Completing the square for H₄³⁺ as a fork

Nucleus 1 (charge 1) is at (0,0,0); nuclei 2,3 (charge 1) are at height z = 3.6, 1.5 from the z axis, at azimuths 0° and 180°; nucleus 4 (charge 1) is at (0,0,−3). They are held fixed. An electron in ℝ³, at distances r₁, …, r₄ from them, has H = −½Δ − 1/r₁ − 1/r₂ − 1/r₃ − 1/r₄ in atomic units. We bound its ground energy E from below by an inequality that holds point by point.

Bounds are rounded outwards (lower ones down, upper ones up). Gaps, and the percentages of them closed, come from the printed numbers.

For any real vector field F, ‖∇ψ + Fψ‖² ≥ 0 shows that E is at least the infimum of W = V + ½div F − ½|F|², V being H's potential. With unit vectors uᵢ pointing away from the nuclei, div uᵢ = 2/rᵢ. So F = u₁ + u₂ + u₃ + u₄ cancels V exactly, but reaches |F| = 4 far away and proves only E ≥ −8.

The point group C₂v makes the sites within {2,3} equivalent. The distances are
site | to 1 | to 2 | to 3 | to 4
1 | 0 | 3.9 | 3.9 | 3
2 | 3.9 | 0 | 3 | 6.77
4 | 3 | 6.77 | 6.77 | 0

Keep those cusps but let F = Σ fᵢuᵢ weaken with tᵢ = rᵢ/(rᵢ + 4). Then V + ½div F = Σ [(fᵢ − Zᵢ)/rᵢ + ½uᵢ·∇fᵢ], Zᵢ being the charges. Tuning the coefficients, and then searching among round ones nearby, gives
f₁ = 1 − t₁ − 0.5t₁² + 3t₁(t₂+t₃) + 1.5t₁t₄,
f₂ = 1 − 2.5t₂ − 3.5t₂² + 1.5t₂t₁ + 1.5t₂t₃ + t₂t₄,
f₄ = 1 − 2.5t₄ − 3.5t₄² + 2.5t₄t₁ − 0.5t₄(t₂+t₃),
and the others by symmetry. Far away every t is 1, so Σ fᵢ = 7 + 2×(−1) + (−3.5) = 1.5 and W = −1.125. At some nearer points, in floating point, with W from the two rounded columns before it:
point | all tᵢ | all fᵢ | V + ½div F | ½F² | W
centroid | 0.21 0.43 0.43 0.50 | 1.46 −0.08 −0.08 −1.10 | −1.163 | 0.123 | −1.286
midway 2–3 | 0.47 0.27 0.27 0.62 | 1.63 0.53 0.53 −1.35 | −1.211 | 0.041 | −1.252
midway 1–4 | 0.27 0.57 0.57 0.27 | 1.74 −0.69 −0.69 0.09 | −1.057 | 0.053 | −1.110
midway 1–2 | 0.33 0.33 0.42 0.55 | 1.62 0.35 −0.02 −1.18 | −1.204 | 0.043 | −1.247
midway 2–4 | 0.17 0.46 0.50 0.46 | 1.42 −0.21 −0.42 −0.91 | −1.015 | 0.444 | −1.459
At a nucleus W stays finite, but can depend on the direction of approach: −1.48 ± 0.05 at 1, −1.45 ± 0.04 at 2 and −1.45 ± 0.005 at 4. The lowest value that a search finds is −1.535, at the distances 0.83, 3.9, 3.9, 3.2 from the nuclei. Points prove nothing between them, so interval arithmetic covers space, up to symmetry, with about 70000 boxes, and proves W ≥ −1.54 in all of them and beyond. Hence E ≥ −1.54.

W is concave in the coefficients, so tuning them is a convex problem. The proved floors below come from unrounded coefficients, tuned with a penalty on their size and a margin far away to spare boxes; the last column is the optimum without those, on sample points and uncertified. If ten million boxes give no proof, the penalty is raised, and the table counts only the last try. Gaps are measured from the top of −1.3963 ≤ E ≤ −1.3910, which 15 Sturmian shells give in 1.7 s.
terms in fᵢ | coefficients | E ≥ | gap/(−E) | boxes | time | optimum
tᵢ | 3 | −2.25 | 62% | 3000 | 0.6 s | −2.23
up to tᵢ² | 6 | −2.05 | 47% | 200000 | 0.4 s | −2.03
up to tᵢ⁴ | 12 | −1.62 | 16% | 100000 | 0.6 s | −1.58
up to tᵢ², tᵢtⱼ | 13 | −1.481 | 6.5% | 500000 | 1.5 s | −1.478
up to tᵢ³, tᵢtⱼ | 16 | −1.467 | 5.5% | 1000000 | 2.8 s | −1.465
up to tᵢ⁴, tᵢtⱼ, tᵢ²tⱼ, tᵢtⱼ² | 33 | −1.429 | 2.7% | 6000000 | 13 s | −1.418

From the optimum −2.03, two more powers of tᵢ close 70% of the gap, and the products tᵢtⱼ instead close 86%. In the second row, 76% of the optimum's Lagrange multipliers sit within 0.2 of {2,3}, where W swings over −1.30 ± 0.73 with the direction. With the products that swing is ± 0.11. Leaving out one product and its symmetric partners lowers the optimum −1.478 to −1.558 for t₁t₂ (3.9 apart), −1.535 for t₁t₄ (3 apart) and −1.500 for t₂t₄ (6.77 apart), but widens the fourth row's optimal gap by under a fifth for t₂t₃ (3 apart).